The third gap of the optical lattice −cos 2x

An atom on the infinite line has H = −d²/dx² + V with V = −cos 2x, of period π, in recoil units. Bound the gap between bands 3 and 4.

Bounds are rounded outwards (lower ones down, upper ones up). Percentages, and bounds on the gap for this V, come from the printed numbers.

V is even, so by Floquet theory gap n lies between the levels aₙ and bₙ that grow out of cos nx and sin nx. Here they are a₃ and b₃, of antiperiod π. Adding the amplitudes gives V ≥ v = −1.

a₃ is the second level among cos x, cos 3x, cos 5x, …, where
V cos x = −0.5 cos x − 0.5 cos 3x
V cos 3x = −0.5 cos x − 0.5 cos 5x
V cos 5x = −0.5 cos 3x − 0.5 cos 7x
Twice the mean of f(H − E)g, for f and g up to cos 5x, is the matrix

  [0.5 − E, −0.5, 0]
  [−0.5, 9 − E, −0.5]
  [0, −0.5, 25 − E]

At E = 9.013726 its pivots in Gaussian elimination (exact in sign) are −8.51, 0.0156 and −7.09×10⁻⁵. As two are negative, min–max gives a₃ < 9.013726. On the omitted waves H − E ≥ q² + v − E, where q ≥ 7 is the wave number. So the Schur complement is at least the matrix minus Σ uuᵀ/(q² + v − E), with u each wave's column of couplings. For the lower bound take E = 9.013719:

omitted | u | denominator
cos 7x | (0, 0, −0.5) | 49 − 1 − 9.013719 = 38.986281

The entries that change are
(3, 3): 15.986281 − 0.25/38.986281 ≈ 15.9798685

The pivots become −8.51, 0.0156 and 0.000701. As only one is negative, a₃ ≥ 9.013719.

b₃ is the second level among sin x, sin 3x, sin 5x, …, where
V sin x = 0.5 sin x − 0.5 sin 3x
V sin 3x = −0.5 sin x − 0.5 sin 5x
V sin 5x = −0.5 sin 3x − 0.5 sin 7x
Up to sin 5x the matrix is

  [1.5 − E, −0.5, 0]
  [−0.5, 9 − E, −0.5]
  [0, −0.5, 25 − E]

At E = 9.017614 its pivots are −7.52, 0.0156 and −0.00101. As two are negative, b₃ < 9.017614. For the lower bound take E = 9.017606:

omitted | u | denominator
sin 7x | (0, 0, −0.5) | 49 − 1 − 9.017606 = 38.982394

The entries that change are
(3, 3): 15.982394 − 0.25/38.982394 ≈ 15.9759808

The pivots become −7.52, 0.0156 and 0.000792. As only one is negative, b₃ ≥ 9.017606.

So 0.00388 ≤ b₃ − a₃ ≤ 0.003895. With other numbers of waves in each sector:

waves | a₃ | b₃ | uncertainty/gap | time
2 | [9.012, 9.030] | [9.016, 9.034] | 926% | 2 ms
3 | [9.0137196, 9.0137260] | [9.0176067, 9.0176131] | 0.33% | 2 ms
4 | [9.01371983, 9.01371984] | [9.01760692, 9.01760693] | 0.00051% | 2 ms

The gap therefore lies in [0.00388708, 0.00388710].

Perturbatively, a₃ − b₃ is about twice the amplitude for scattering from wave number −3 to 3. Keeping only forward steps:
−3 → −1 → 1 → 3: (−0.5)×(−0.5)×(−0.5)/(8×8) ≈ −0.001953
Twice that is about −0.00391, which is 1.01 times the true value.

Changing one amplitude:

amplitude of cos 2x | a₃ − b₃
−0.25 | [−0.000062, −0.000061]
−0.5 | [−0.000488, −0.000487]
−1 | [−0.00389, −0.00388]
−2 | [−0.0307, −0.0306]